Bosons with frustrated hopping on the kagome bilayer at filling 1/3

Each site of the infinite kagome bilayer (one layer directly above the other) holds any number of bosons, n = b†b. A site has 4 in-plane bonds and 1 interlayer bond.
H = Σ_in-plane K_ij + ¼ Σ_interlayer K_ij + Σ u_i, with K_ij = b_i†b_j + h.c. and u = 3n(n − 1).
Bound e, the lowest energy per site at mean density ⟨n⟩ = 1/3.

Bounds and percentage ranges are rounded outwards (lower ends down, upper ends up). Gaps and other percentages come from the printed numbers.

Anderson's bound writes H as a sum of overlapping cluster Hamiltonians h, each at least its lowest level. A chemical potential handles the density: replacing u by v = u + 4.25n shifts e by 17/12. Each h conserves N = Σ n, so small N can be diagonalized (levels at or near the minimum are rounded down, to certified floors). For the tail of large N, h is bounded by a sum of one-site floors, since ±K_ij ≤ n_i + n_j.
An in-plane bond has h = K₁₂ + (4/17)(v₁ + v₂). On |0, 2⟩, |1, 1⟩, |2, 0⟩ it is [58/17, √2, 0; √2, 2, √2; 0, √2, 58/17]. For N = 0…2 the lowest levels are 0, −0.0001, 0.585. For whole n the floor is (12/17)n² − (12/17)n ≥ 0 on each end, so h ≥ 0 for all N.
An interlayer bond has 1/4 times the h of an in-plane bond.
So e ≥ −17/12 + 2 × (−0.0001) + 1/2 × (−0.0001) ≥ −1.417.

For the star of bonds around a site, let h be 0.56u + 1.72n at the centre, plus the mean of 0.43u + 1.61n + 2K over its 4 in-plane neighbours, plus 0.01u + 0.1n + 0.125K for its interlayer neighbour. For N = 0…5 the lowest levels are 0, −0.151, −0.1653, −0.114, −0.017, 0.124, and none is below 0.309 from there to N = 10. For whole n the floor is 1.68n² − 2.085n ≥ 0.3n − 0.705 on the centre, 0.3225n² − 0.42n ≥ 0.3n − 0.3975 on each of 4 tips and 0.03n² − 0.055n ≥ 0.3n − 1.05 on one tip, so h ≥ 0.3N − 3.345, which is at least −0.045 from N = 11 on. The stars add up to H with u replaced by u + 3.43n, so e ≥ −343/300 − 0.1653 ≥ −1.309.

Trial states bound e from above. The best Gutzwiller product of one-site states that was found has probabilities P(0), P(1), … ≈ 0.678, 0.311, 0.011, <0.001, … with |⟨b⟩| = 0.54; its phases are optimized over a 6-site cell. From its unrounded amplitudes, on-site energy 0.0673 and hopping −0.6646 give e ≤ −0.597. Products of clusters of 2 sites, holding 1/4 of the in-plane bonds, give −0.601. Those of 3 sites, holding 1/2 of the in-plane bonds, give −0.605.

In the table, a cluster's bonds first have equal weights within a class, each with its share of its ends. Then each u, n and bond gets its own weight. The chemical potential is optimized for every entry. Sectors up to the listed N (lower for a row's smaller clusters) are certified one by one. A star's rim is the bonds among its tips. An asterisk means that the tail's floor is reached, so a higher N could do better. Gaps from the reweighted bounds to −0.605 are relative to T = 0.666, the size of the hopping energy in the cluster product.
clusters | sites | N ≤ | states in the largest sector | e ≥ (equal) | e ≥ (reweighted) | gap | seconds
bonds | 2, 2 | 24 | 25 | −1.417 | −1.417 | 122% | 0.3
pairs of adjacent bonds of one class + interlayer bonds | 3, 2 | 4 | 15 | −1.417 | −1.417 | 122% | 0.08
triangles + interlayer bonds | 3, 2 | 4 | 15 | −0.771 | −0.751 | 22% | 0.05
4-rings | 4 | 5 | 56 | −1.383 | −1.383 | 117% | 0.04
stars | 6 | 10 | 3003 | −1.309 | −1.309 | 106% | 16
stars with their rims | 6 | 10 | 3003 | −0.752* | −0.684* | 12% | 19

For the stars with their rims, leaving the weights of n, of u or of the bonds unoptimized gives −0.690, −0.725 or −0.687. With all weights free, also making equivalent sites agree on every P(n) up to n = 4 adds nothing visible. Thus −0.684 ≤ e ≤ −0.605, and the Gutzwiller bound is too high by 1.2% to 14% of T.

With the hopping scaled by s, using reweighted stars with their rims:
s | e ≥ | Gutzwiller e ≤ | its largest |⟨b⟩|
1/4 | −0.162 | −0.132 | 0.50
1/2 | −0.331 | −0.278 | 0.52
3/4 | −0.504 | −0.434 | 0.53
5/4 | −0.909 (limited by the tail) | −0.765 | 0.55
3/2 | −1.216 (limited by the tail) | −0.938 | 0.56
2 | −1.925 (limited by the tail) | −1.290 | 0.56
As e is concave in s, the true hopping energy at s = 1 is at least (−0.909 + 0.605)/0.25 = −1.216 and at most (−0.605 + 0.162)/0.75 < −0.590.